Lower bounds from smaller clusters, for p p p̄ K⁻

Four point charges move in continuous three-dimensional space, with H = Σ pᵢ²/2mᵢ + Σᵢ<ⱼ qᵢqⱼ/rᵢⱼ and ħ = 1. Particles 1 to 4 are p, p, p̄, K⁻, with charges +1, +1, −1, −1 and masses 8.88, 8.88, 8.88, 4.672 in muon masses, so that energies are in muonic hartree. Only Coulomb forces act, and nothing decays. E is the bottom of the spectrum, at zero total momentum, with identical particles symmetric in space. Labels such as 13 name groups of particles. Bound E by splitting H.

Bounds are rounded outwards (lower ones down, upper ones up). Gaps, and percentages of them, come from the printed numbers.

If H is split into pieces, E is at least the sum of their ground energies. An attraction −g/r with kinetic energy νk²/2, where the momentum k is conjugate to the separation, has the ground energy −g²/(2ν). An isolated pair has ν = 1/mᵢ + 1/mⱼ:
attracting pairs | g | ν | energy alone
13, 23 | 1 | 1/8.88 + 1/8.88 | −2.22
14, 24 | 1 | 1/8.88 + 1/4.672 | −1.531

Drop the repulsions (12, 34) and divide each particle's kinetic energy equally among its attractions. Rounded down, the pairs get ν₁₃ = ν₂₃ = 0.1126; ν₁₄ = ν₂₄ = 0.1633, so E ≥ −½[2 × 1/0.1126 + 2 × 1/0.1633] ≥ −15.005. Better, particle 1 gives 0.73 to 13 and 0.27 to 14; 2 gives 0.73 to 23 and 0.27 to 24; 3 gives 0.5 to 13 and 0.5 to 23; 4 gives 0.5 to 14 and 0.5 to 24. Then ν₁₃ = ν₂₃ = 0.1385; ν₁₄ = ν₂₄ = 0.1374, and E ≥ −½[2 × 1/0.1385 + 2 × 1/0.1374] ≥ −14.499.

At zero total momentum p₁ can be eliminated, and any combination Σcₙpₙ with cⱼ − cᵢ = 1 (and c₁ = 0) is conjugate to the separation of i and j. A semidefinite program picks
k₁₃ = 0.64p₂ + p₃ + 0.44p₄, ν₁₃ = 0.1773
k₁₄ = 0.43p₂ + 0.3p₃ + p₄, ν₁₄ = 0.214
k₂₃ = −0.64p₂ + 0.36p₃ − 0.2p₄, ν₂₃ = 0.1773
k₂₄ = −0.43p₂ − 0.14p₃ + 0.57p₄, ν₂₄ = 0.214
To three decimals, Σνk² is 0.224p₂² + 0.224p₃² + 0.325p₄² + 0.226p₂·p₃ + 0.224p₂·p₄ + 0.225p₃·p₄, and twice the kinetic energy is 0.225p₂² + 0.225p₃² + 0.327p₄² + 0.225p₂·p₃ + 0.225p₂·p₄ + 0.225p₃·p₄. Unrounded, the latter minus the former is positive semidefinite. So E ≥ −½[2 × 1/0.1773 + 2 × 1/0.214] ≥ −10.314.

A triple can also keep part of a repulsion. Each takes a positive part of the kinetic form, which fixes its three ν (rounded here, with their shares of the isolated values; the rest of each is spent in triples that lack that pair). Its energy is at least inf (hφ)/φ for its Hamiltonian h and any φ > 0 (Barta). Here log φ is a polynomial of 255 terms in compactified distances, and Bernstein expansions verify the infimum. With optimized shares:
134 (and likewise 234): potential −0.41/r₁₃ − 0.57/r₁₄ + 0.5/r₃₄, with ν₁₃ = 0.09574 (43%), ν₁₄ = 0.15608 (48%), ν₃₄ = 0.02670 (8.2%). Its pair 14 alone would have −1.041, and the triple is above −1.0485.
123: potential −0.59/r₁₃ − 0.59/r₂₃ + 0.66/r₁₂, with ν₁₃ = 0.1254 (56%), ν₂₃ = 0.1254 (56%), ν₁₂ = 0.0209 (9.3%). Its pair 13 alone would have −1.388, and the triple is above −1.4217.
124: potential −0.43/r₁₄ − 0.43/r₂₄ + 0.34/r₁₂, with ν₁₄ = 0.1512 (46%), ν₂₄ = 0.1512 (46%), ν₁₂ = 0.0070 (3.1%). Its pair 14 alone would have −0.6114, and the triple is above −0.8315.
So E ≥ −2 × 1.0485 − 1.4217 − 0.8315 ≥ −4.351.

Alternatively, keep all six forces. At each distance R of its nuclei, a hydrogen molecule's electrons lie above the clamped curve W(R), which includes 1/R and is bounded below separately. Let −ε(s) be the resulting lower bound on the nuclear motion sk²/2 + W, so that ε(0) = 1.1746. Let 3 and 4 play the molecule's electrons, with an inverse mass of at least a = 0.1126, and keep only the relative motion of 1 and 2, whose inverse masses, rounded down, add up to ν = 0.2252. Scaling gives s = ν/a ≥ 2, and E ≥ −ε/a = −1.0118/0.1126 ≥ −8.986. Better, give a share θ of the whole potential to this molecule, with a = 0.1126, and the rest to a second, of opposite charges, in which 1 and 2 play the electrons, with inverse mass b = 0.1103. What is left lets the nuclei vibrate with s = (0.2252 − 2b)/a ≥ 0.04 and (0.3266 − 2a)/b ≥ 0.91. So E ≥ −1.1181θ²/a − 1.0118(1 − θ)²/b, whose maximum, near θ = 0.480, is at least −4.769. The value ε = 1.0118 isn't set by the well, but is all that is proved about W beyond R = 170.

From above, 200 correlated Gaussians give E ≤ −3.876, in ball arithmetic. Relative to that energy:
pieces | E ≥ | gap | seconds
pairs, equal shares | −15.005 | 287% | –
pairs, tuned shares | −14.499 | 274% | –
pairs, mixed momenta | −10.314 | 166% | 0.02
triples | −4.351 | 12% | 67
one hydrogen molecule | −8.986 | 132% | –
two hydrogen molecules | −4.769 | 23% | –
Thus −4.351 ≤ E ≤ −3.876, from the row for triples. Triples close 93% of the gap that pairs leave.

The rest is uncertified. The triples' own trial energies add up to −4.325, so up to about 5.5% of their gap comes from bounding them, and the rest from the splitting. With the repulsions dropped, the best triples would give about −9.95. In the Gaussian state the repulsion is 1.70 (12) and 1.62 (34), or 52% of the pairs' gap of 6.438. Each triple's mean in that state exceeds its bound. The last column is the loss, relative to |E|, of the best splitting without that triple and its copies.
triple | mean | excess, over all copies | loss without it
134 (×2) | −0.9186 | 0.2598 | 56%
123 | −1.3201 | 0.1016 | 29%
124 | −0.7191 | 0.1124 | 15%

The relaxations' optimal ⟨1/r⟩, beside the Gaussian state's:
pairs | coupling | pairs' optimum | triples' optimum | Gaussians
12 | +1 | dropped | 1.6 | 1.70
13, 23 | −1 | 5.64 | 3.3 | 3.17
14, 24 | −1 | 4.67 | 2.6 | 2.37
34 | +1 | dropped | 1.5 | 1.62